Lowest level of a polyomino of 17 squares with free and attractive walls

A · · B C
D E F G H
I J K L M
N O P · Q

In the union of these 17 unit squares, a particle has the energy ∫|∇ψ|² + ∮αψ², so that ∂ψ/∂n + αψ = 0 on the boundary. Here α = −1 along the left of ADIN, the right of P and the bottom of Q; and α = 0 (free, or Neumann) on every other wall. Bound the lowest eigenvalue λ, in the continuum. How does λ respond to a change of one wall?

Bounds are rounded outwards (lower ones down, upper ones up). Gaps come from the printed bounds.

A constant ψ gives λ ≤ (−1×6)/17 = −6/17. Along a straight run of squares, the energy per unit probability is at least the lowest level of an interval with the same length and end coefficients.

direction | runs | length | α at the ends | level ≥
along x | A | 1 | −1, 0 | −1.440
along x | BC | 2 | 0, 0 | 0
along x | DEFGH, IJKLM | 5 | −1, 0 | −1.001
along x | NOP | 3 | −1, −1 | −1.170
along x | Q | 1 | 0, 0 | 0
along y | ADIN | 4 | 0, 0 | 0
along y | BGL, EJO, FKP | 3 | 0, 0 | 0
along y | CHMQ | 4 | −1, 0 | −1.002

No square's two runs are cheaper than H's, so slicing gives λ ≥ −2.003.

From above, try a piecewise bilinear ψ with these corner values:

18 10  ·  0  0  0
17  7  2  1  0  0
15  5  2  1  0  0
13  5  2  1  0  0
12  5  2  3  1  1

Summed over A to Q, ∫|∇ψ|² = (514 + 4 + 0 + 624 + 106 + 6 + 6 + 0 + 496 + 54 + 6 + 6 + 0 + 340 + 54 + 10 + 6)/6 = 372 and ∫ψ² = (6340 + 4 + 0 + 4668 + 628 + 84 + 12 + 0 + 3496 + 468 + 84 + 12 + 0 + 2926 + 468 + 148 + 12)/36 = 1075/2. The integral of ψ² is 2762/3 where α = −1. So λ ≤ −3292/3225 ≤ −1.020.

Hersch's method gives each shared edge its own number p, and adds p∫ψ² over that edge to the energy on one side and −p∫ψ² on the other, which changes nothing in total. Each square then separates into intervals with these Robin coefficients at their ends (α at walls), and λ is at least the lowest square's level. The table gives each interval's two coefficients and its ground state, with rounded constants and coordinates measured within the square, and adds up the exact levels, each rounded down.

square | x ends: ground state | y ends: ground state | level ≥
A | (−1, 0): cosh(1.20(1−x)) | (0.326, 0): cos(0.542(1−y)) | −1.440 + 0.293 = −1.147
B | (0, 0.57): cos(0.690x) | (−1.088, 0): cosh(1.27(1−y)) | 0.476 − 1.621 = −1.145
C | (−0.57, 0): cosh(0.835(1−x)) | (−0.392, 0): cosh(0.670(1−y)) | −0.697 − 0.449 = −1.146
D | (−1, 1.129): sinh(0.980(1−x) + 1.3) | (0.221, −0.326): cosh(0.428y + 0.57) | −0.962 − 0.184 = −1.146
E | (−1.129, 1.064): cosh(1.14(1−x) + 1.7) | (0.156, 0): cos(0.385(1−y)) | −1.293 + 0.148 = −1.145
F | (−1.064, 1.154): sinh(1.05(1−x) + 1.5) | (−0.037, 0): cosh(0.194(1−y)) | −1.107 − 0.038 = −1.145
G | (−1.154, 0.737): cosh(1.21(1−x) + 0.71) | (−0.336, 1.088): sin(0.555(1−y) + 0.47) | −1.453 + 0.307 = −1.146
H | (−0.737, 0): cosh(0.979(1−x)) | (−0.414, 0.392): cosh(0.431(1−y) + 1.5) | −0.959 − 0.186 = −1.145
I | (−1, 0.968): cosh(1.01(1−x) + 2.0) | (0.116, −0.221): cosh(0.368y + 0.33) | −1.011 − 0.136 = −1.147
J | (−0.968, 0.676): cosh(1.02(1−x) + 0.80) | (0.065, −0.156): cosh(0.323y + 0.20) | −1.042 − 0.105 = −1.147
K | (−0.676, 1.128): sinh(0.520(1−x) + 0.50) | (−0.702, 0.037): cosh(0.935(1−y) + 0.040) | −0.271 − 0.875 = −1.146
L | (−1.128, 0.571): cosh(1.20(1−x) + 0.52) | (0, 0.336): cos(0.549y) | −1.447 + 0.301 = −1.146
M | (−0.571, 0): cosh(0.836(1−x)) | (−0.591, 0.414): cosh(0.669(1−y) + 0.72) | −0.699 − 0.448 = −1.147
N | (−1, 0.924): cosh(1.01(1−x) + 1.5) | (0, −0.116): cosh(0.347y) | −1.025 − 0.121 = −1.146
O | (−0.924, 0.381): cosh(1.04(1−x) + 0.39) | (0, −0.065): cosh(0.258y) | −1.078 − 0.067 = −1.145
P | (−0.381, −1): cosh(1.31x − 0.30) | (0, 0.702): cos(0.751y) | −1.710 + 0.564 = −1.146
Q | (0, 0): 1 | (−1, 0.591): cosh(1.07(1−y) + 0.62) | −1.146

Hence λ ≥ −1.147, set by A, I, J and M. Subdividing tightens this. Each row below uses the optimal p on its grid for the lower bound, and Rayleigh–Ritz with piecewise biquadratic functions for the upper one. Graded parts grow as 1:3:5:… from both ends.

parts per side | numbers p | functions | lower | upper | gap/(−upper) | time
1 | 23 | 91 | −1.146 | −1.131 | 1.3% | 10 ms
2 equal | 114 | 317 | −1.1393 | −1.1339 | 0.48% | 20 ms
4 graded | 500 | 1177 | −1.1363 | −1.1347 | 0.14% | 60 ms
8 graded | 2088 | 4529 | −1.13526 | −1.13486 | 0.035% | 0.2 s
16 graded | 8528 | 17761 | −1.13499 | −1.13488 | 0.0097% | 1.1 s

With a single wall changed, the same two methods give these enclosures of λ, for seven of the twelve walls.

wall | α | lower | upper
left of ADIN | −1 → 0 | −0.8929 | −0.8925
bottom of Q | −1 → 0 | −1.135 | −1.134
right of P | −1 → 0 | −1.131 | −1.129
bottom of NOP | 0 → ∞ | −1.048 | −1.047
bottom of L | 0 → ∞ | −1.132 | −1.131
top of BC | 0 → ∞ | −1.135 | −1.134
left of Q | 0 → ∞ | −1.135 | −1.134